Three qubits on a chain with Heisenberg exchange, and one mode with anisotropic coupling

With Pauli matrices X, Y, Z and an untruncated oscillator a, in units of a's quantum,
H = 0.5(X₁X₂ + Y₁Y₂ + Z₁Z₂ + X₂X₃ + Y₂Y₃ + Z₂Z₃) + a†a + [(0.8(X₁ − X₃) + 0.4i(Y₁ − Y₃))a† + h.c.].
Bound the ground energy E from below, by sums of squares and by constraints on the ground state's moments.

Bounds are rounded outwards (lower ones down, upper ones up). Gaps and percentages come from the printed numbers, unless stated otherwise.

H is real and commutes with Z₁Z₂Z₃(−1)^(a†a) and the relabelling (3 → 1, 1 → 3, a → −a). A Ritz state with up to 16 quanta gives E ≤ −3.05549, which is S ≈ 1.06 below the uncoupled level at −2.000. Dropping the square A†A with A = 0.8(X₁ − X₃) + 0.4i(Y₁ − Y₃) + a leaves −1.6 + 0.64(Z₁ + Z₃) + 0.5(X₁X₂ + Y₁Y₂ + Z₁Z₂ + X₂X₃ + Y₂Y₃ + Z₂Z₃) + 1.28X₁X₃ + 0.32Y₁Y₃, so E ≥ −4.5021, a gap of 1.4 S.

Any other squares A†A may be dropped too, if what remains acts on the qubits alone. Letting A combine a, a† and qubit operators of the same symmetry gives −3.2885, closing 84% of that gap. Further terms in A, the best pair first, with the runners-up in brackets:
X₁X₃a and X₁X₃a†: −3.2200, 89% closed (in their place, the pair with Z₁Z₂Z₃a would reach about −3.2580 and that with Z₁Z₃a −3.2639).
(Y₁Y₂Z₃a + Z₁Y₂Y₃a) and (Y₁Y₂Z₃a† + Z₁Y₂Y₃a†): −3.1962, 90% closed (in their place, the pair with (X₁X₂a + X₂X₃a) would reach about −3.2066 and that with Y₁Y₃a −3.2120).

Pruned and rounded, such a certificate is H = R + Σ Qᵢⱼvᵢ†vⱼ, with Q positive semidefinite and given by its lower triangle:
v = (X₁ − X₃, i(Y₁ − Y₃), i(Y₁Z₂ − Z₂Y₃), i(Z₁Y₂ − Y₂Z₃), X₁Z₃ − Z₁X₃, i(Y₁Z₃ − Z₁Y₃), a, a†),
Q = [0.657; 0.01, 0.168; −0.23, 0.023, 0.086; 0.165, −0.017, −0.061, 0.045; 0.026, −0.086, −0.023, 0.017, 0.047; −0.038, 0.004, 0.014, −0.01, −0.004, 0.003; 0.491, 0.237, −0.135, 0.097, −0.1, −0.022, 0.684; 0.309, −0.163, −0.135, 0.097, 0.1, −0.022, 0, 0.316].
Expanding reproduces H's terms with oscillators, here up to adjoints and relabelling:
X₁a: 0.491 + 0.309 = 0.8
iY₁a: −0.237 − 0.163 = −0.4
a†a: 0.684 + 0.316 = 1
iY₁Z₂a: 0.135 − 0.135 = 0
iZ₁Y₂a: −0.097 + 0.097 = 0
X₁Z₃a: −0.1 + 0.1 = 0
iY₁Z₃a: 0.022 − 0.022 = 0
What remains is R = −2.328 − 0.048(Z₁ + Z₃) − 0.092Z₂ + 0.622(X₁X₂ + X₂X₃) + 0.15(Y₁Y₂ + Y₂Y₃) + 0.012(Z₁Z₂ + Z₂Z₃) + 0.976X₁X₃ + 0.45Y₁Y₃ − 0.406Z₁Z₃ − 0.092(X₁Z₂X₃ − Y₁Z₂Y₃ + Z₁Z₂Z₃) − 0.068(Y₁Y₂Z₃ + Z₁Y₂Y₃), whose lowest eigenvalue gives E ≥ −3.348. This short version closes 80% of the first gap.

Allowing every A that is linear in the oscillator is the same as minimizing ⟨H⟩ over moments of degree 2 with all ⟨A†A⟩ ≥ 0, and gives −3.0645. An eigenstate also has ⟨[H, O]⟩ = 0, which that optimum violates. Of the most violated cases, these four gain most, with shares from unrounded bounds:
[H, X₁a] = −0.8 + 0.4Z₁ + 0.8X₁X₃ + 0.4iX₁Y₃ − X₁a + i(Y₁Z₂a − Z₁Y₂a) − 0.8(Z₁a² − Z₁a†a) has the mean 0.061. Imposed alone, it closes 10% of what is left.
[H, X₁Z₂a] = −0.8Z₂ + 0.4Z₁Z₂ + 0.8X₁Z₂X₃ + 0.4iX₁Z₂Y₃ + i(Y₁a − Y₂a) − X₁Z₂a + i(X₁X₂Y₃a − X₁Y₂X₃a) − 0.8(Z₁Z₂a² − Z₁Z₂a†a) has the mean 0.061. Imposed alone, it closes 10% of what is left.
[H, iY₁Z₃a] = 0.4Z₃ + 0.4iY₁X₃ − 0.8(Y₁Y₃ + Z₁Z₃) − iY₁Z₃a + X₁Z₂Z₃a + Y₁X₂Y₃a − Y₁Y₂X₃a − Z₁X₂Z₃a − 0.8i(Y₁X₃a² − Y₁X₃a†a) − 1.6(Y₁Y₃a² + Y₁Y₃a†a + Z₁Z₃a² + Z₁Z₃a†a) has the mean 0.061. Imposed alone, it closes under 1% of what is left.
[H, iY₁Z₂Z₃a] = 0.4Z₂Z₃ + 0.4iY₁Z₂X₃ − 0.8(Y₁Z₂Y₃ + Z₁Z₂Z₃) + X₁Z₃a − X₂Z₃a − iY₁Z₂Z₃a − 0.8i(Y₁Z₂X₃a² − Y₁Z₂X₃a†a) − 1.6(Y₁Z₂Y₃a² + Y₁Z₂Y₃a†a + Z₁Z₂Z₃a² + Z₁Z₂Z₃a†a) has the mean 0.061. Imposed alone, it closes under 1% of what is left.
A ground state has ⟨O†[H, O]⟩ ≥ 0 as well, since O cannot lower its energy. One case limits the fourth moment:
O = a²: ⟨1.6(X₁a†²a − X₃a†²a) + 0.8i(Y₁a†²a − Y₃a†²a) + 2a†²a²⟩ ≤ 0.

In the table O runs over the products whose commutator fits the degree, and ⟨Oᵢ†[H, Oⱼ]⟩ is a positive matrix. A row keeps the bound from a subset of its constraints if that came out higher.
constraints | moments | lower bound | gap/S | time
degree 2: squares | 59 | −3.0645 | 0.0085 | 20 ms
and [H, O] | 59 | −3.0606 | 0.0048 | 30 ms
and O†[H, O] | 59 | −3.0603 | 0.0045 | 0.1 s
degree 4: squares alone | 137 | −3.0645 | 0.0085 | 0.1 s
and O†[H, O] for O = a² | 137 | −3.0589 | 0.0032 | 90 ms
and [H, O] | 137 | −3.05629 | 7.5e-4 | 0.1 s
and O†[H, O] | 137 | −3.05629* | 7.5e-4 | 2 s
*Proved, but the solver was too inaccurate to tell whether these constraints give more.
Squares of degree 4 alone gain nothing, as their quartic terms cannot cancel. The solver's residuals are bounded with the ground state's ‖aᵏψ‖ ≤ 2.4ᵏ, which follows from taking those powers for O.

With ⟨H⟩ held below the Ritz bound, the sixth row encloses these moments of the equal mixture of ground states:
moment | first row's optimum (uncertified) | proved
⟨X₁X₂⟩ | −0.205 | [−0.21, −0.18]
⟨Y₁Y₂⟩ | −0.329 | [−0.334, −0.323]
⟨Z₁Z₂⟩ | −0.380 | [−0.39, −0.37]
⟨X₁a⟩ | −1.023 | [−1.07, −1.01]
⟨iY₁a⟩ | 0.161 | [0.153, 0.159]
⟨a²⟩ | 1.507 | [1.49, 1.58]
⟨a†a⟩ | 1.379 | [1.37, 1.48]